Quantum bond vibrations in the cation of planar [10]annulene, C₁₀H₁₀⁺

In a Su–Schrieffer–Heeger model without Coulomb terms, 9 π electrons in all, each of spin ½, move on 10 carbon atoms, bonded along 1–2–3–4–5–6–7–8–9–10–1. The one-electron matrix h has −t on each of the 10 bonds, and each t is the coordinate of its own untruncated oscillator, with the potential (t − 1)²/κ and the quantum ω. In units of an unstrained bond's hopping, κ = 1 and ω = 0.05. Enclose the ground energy E, counted from the free oscillators' zero-point energy.

Bounds are rounded outwards (lower ones down, upper ones up), and both terms of a bond's energy are rounded so as to lower it. The tables' gaps come from the printed numbers.

At t = 1, det(x + h) = (x − 2)(x + 2)(x² − x − 1)²(x² + x − 1)². The occupied Hückel levels are −2.000, −1.618, −1.618, −0.618, −0.618, the last singly, which give −12.326. A Lewis structure that doubles 1–10, 2–3, 4–5, 6–7, at t = 2, gives E ≤ −4·3 = −12.

At any geometry the electrons' energy is at least −tr|X| − μ, with X = h − μ, and tr|X| ≤ tr(A + XA⁻¹X)/2 for every matrix A > 0. That is quadratic in the t's, so H lies above a set of softened harmonic oscillators. For μ = 0 and a diagonal A, each atom adds −A/2. A bond gains −ct², with c the mean of 1/A on its two atoms, and its ground energy is −c/(1 − κc) + (ω/2)(√(1 − κc) − 1).
A = 2.4, as in McClelland's bound, gives E ≥ −10·1.2 − 10(0.7143 + 0.006) = −19.203.

From above, relaxing the bonds to t = 1 + κp, with p the bond order, moves the levels to −3.23, −2.62, −2.62, −1.14, −0.86, at an elastic cost of 3.884. From the unrounded levels, that determinant gives E ≤ −16.193, and mixing in states with one phonon and one electron–hole pair gives E ≤ −16.223 (60 ms). The tables give upper minus lower bound relative to the upper bound's gain over Hückel, here 3.897. The choice A = |X|, with μ at the Fermi level, makes the inequality exact at one geometry, but here μ lies on the half-filled level, so |X| is singular. The first row is worked above, and the last bound is a separate certificate with a full matrix A.
A | E ≥ | gap
a number | −19.203 | 76%
optimized (0.4 s) | −16.656 | 11%

The optimized A leaves frequencies of 0.03, 0.23, 0.23, 0.44, 0.44, 0.61, 0.61, 0.71, 0.71, 0.75 times ω. Against the determinant it loses 0.463, 72% of that in the potential's minimum and 28% in zero-point energy, while the phonon admixture gains 0.030. Uncertified:
bonds | relaxed t | mean t in the lower bound
1–2, 1–10, 5–6, 6–7 | 1.57 | 1.61
2–3, 4–5, 7–8, 9–10 | 1.73 | 1.61
3–4, 8–9 | 1.48 | 1.61

one change | range of relaxed t | E ≥, optimized A | E ≤ | gap
ω = 0.03 | as above | −16.603 | −16.212 | 10%
ω = 0.3 | as above | −17.254 | −16.336 | 23%
ω = 0.5 | as above | −17.652 | −16.406 | 31%
ω = 1 | as above | −18.514 | −16.542 | 47%
κ = 0.1 | 1.05 to 1.07 | −12.807 | −12.718 | 23%
κ = 0.2 | 1.10 to 1.14 | −13.239 | −13.108 | 17%
κ = 0.3 | 1.15 to 1.21 | −13.665 | −13.497 | 14%
κ = 1.2 | 1.56 to 1.88 | −17.529 | −17.003 | 11%
κ = 1.5 | 1.69 to 2.11 | −18.861 | −18.175 | 12%